The third gap of the optical superlattice −5 cos 4x + 8 cos 6x − 6 cos 8x

An atom on the infinite line has H = −d²/dx² + V with V = −5 cos 4x + 8 cos 6x − 6 cos 8x, of period π, in recoil units. Bound the gap between bands 3 and 4.

Bounds are rounded outwards (lower ones down, upper ones up). Percentages, and bounds on the gap for this V, come from the printed numbers.

V is even, so by Floquet theory gap n lies between the levels aₙ and bₙ that grow out of cos nx and sin nx. Here they are a₃ and b₃, of antiperiod π. Adding the amplitudes gives V ≥ v = −19.

a₃ is the second level among cos x, cos 3x, cos 5x, …, where
V cos x = −2.5 cos 3x + 1.5 cos 5x + cos 7x − 3 cos 9x
V cos 3x = −2.5 cos x + 4 cos 3x − 3 cos 5x − 2.5 cos 7x + 4 cos 9x − 3 cos 11x
V cos 5x = 1.5 cos x − 3 cos 3x − 2.5 cos 9x + 4 cos 11x − 3 cos 13x
Twice the mean of f(H − E)g, for f and g up to cos 5x, is the matrix

  [1 − E, −2.5, 1.5]
  [−2.5, 13 − E, −3]
  [1.5, −3, 25 − E]

At E = 12.66 its pivots in Gaussian elimination (exact in sign) are −11.7, 0.876 and −0.0616. As two are negative, min–max gives a₃ < 12.66. On the omitted waves H − E ≥ q² + v − E, where q ≥ 7 is the wave number. So the Schur complement is at least the matrix minus Σ uuᵀ/(q² + v − E), with u each wave's column of couplings. For the lower bound take E = 11.96:

omitted | u | denominator
cos 7x | (1, −2.5, 0) | 49 − 19 − 11.96 = 18.04
cos 9x | (−3, 4, −2.5) | 81 − 19 − 11.96 = 50.04
cos 11x | (0, −3, 4) | 121 − 19 − 11.96 = 90.04
cos 13x | (0, 0, −3) | 169 − 19 − 11.96 = 138.04

The entries that change are
(1, 1): −10.96 − 1/18.04 − 9/50.04 ≈ −11.19529
(1, 2): −2.5 + 2.5/18.04 + 12/50.04 ≈ −2.12161
(1, 3): 1.5 − 7.5/50.04 ≈ 1.35012
(2, 2): 1.04 − 6.25/18.04 − 16/50.04 − 9/90.04 ≈ 0.27385
(2, 3): −3 + 10/50.04 + 12/90.04 ≈ −2.66689
(3, 3): 13.04 − 6.25/50.04 − 16/90.04 − 9/138.04 ≈ 12.67220

The pivots become −11.2, 0.676 and 0.197. As only one is negative, a₃ ≥ 11.96.

b₃ is the second level among sin x, sin 3x, sin 5x, …, where
V sin x = 2.5 sin 3x − 6.5 sin 5x + 7 sin 7x − 3 sin 9x
V sin 3x = 2.5 sin x − 4 sin 3x + 3 sin 5x − 2.5 sin 7x + 4 sin 9x − 3 sin 11x
V sin 5x = −6.5 sin x + 3 sin 3x − 2.5 sin 9x + 4 sin 11x − 3 sin 13x
Up to sin 5x the matrix is

  [1 − E, 2.5, −6.5]
  [2.5, 5 − E, 3]
  [−6.5, 3, 25 − E]

At E = 6.21 its pivots are −5.21, −0.0104 and 28.3. As two are negative, b₃ < 6.21. For the lower bound take E = 6:

omitted | u | denominator
sin 7x | (7, −2.5, 0) | 49 − 19 − 6 = 24
sin 9x | (−3, 4, −2.5) | 81 − 19 − 6 = 56
sin 11x | (0, −3, 4) | 121 − 19 − 6 = 96
sin 13x | (0, 0, −3) | 169 − 19 − 6 = 144

The entries that change are
(1, 1): −5 − 49/24 − 9/56 ≈ −7.20238
(1, 2): 2.5 + 17.5/24 + 12/56 ≈ 3.44345
(1, 3): −6.5 − 7.5/56 ≈ −6.63393
(2, 2): −1 − 6.25/24 − 16/56 − 9/96 ≈ −1.63988
(2, 3): 3 + 10/56 + 12/96 ≈ 3.30357
(3, 3): 19 − 6.25/56 − 16/96 − 9/144 ≈ 18.65923

The pivots become −7.20, 0.00643 and 22.1. As only one is negative, b₃ ≥ 6.

So 5.75 ≤ a₃ − b₃ ≤ 6.66. With other numbers of waves in each sector:

waves | b₃ | a₃ | uncertainty/gap | time
2 | [5.99, 6.21] | [4.8, 13.6] | 146% | 2 ms
3 | [6.00, 6.21] | [11.96, 12.66] | 15% | 2 ms
4 | [6.01, 6.19] | [12.14, 12.48] | 8.4% | 2 ms
5 | [6.042, 6.117] | [12.225, 12.278] | 2.1% | 2 ms
6 | [6.05492, 6.05515] | [12.2343, 12.2364] | 0.038% | 2 ms
7 | [6.05492, 6.05515] | [12.2344, 12.2359] | 0.028% | 2 ms
8 | [6.05493, 6.05508] | [12.23455, 12.23479] | 0.0063% | 2 ms
9 | [6.054940, 6.054956] | [12.234567, 12.234579] | 0.00045% | 2 ms

The gap therefore lies in [6.179611, 6.179639].

Perturbatively, a₃ − b₃ is about twice the amplitude for scattering from wave number −3 to 3. Keeping only forward steps:
−3 → 3: 4
Twice that is about 8.00, which is 1.29 times the true value.

Changing one amplitude:

amplitude of cos 8x | a₃ − b₃
6 | [7.78, 7.79]
0 | [7.28, 7.29]
−3 | [6.79, 6.80]
−6 | [6.17, 6.18]
−12 | [4.83, 4.84]
−18 | [3.62, 3.63]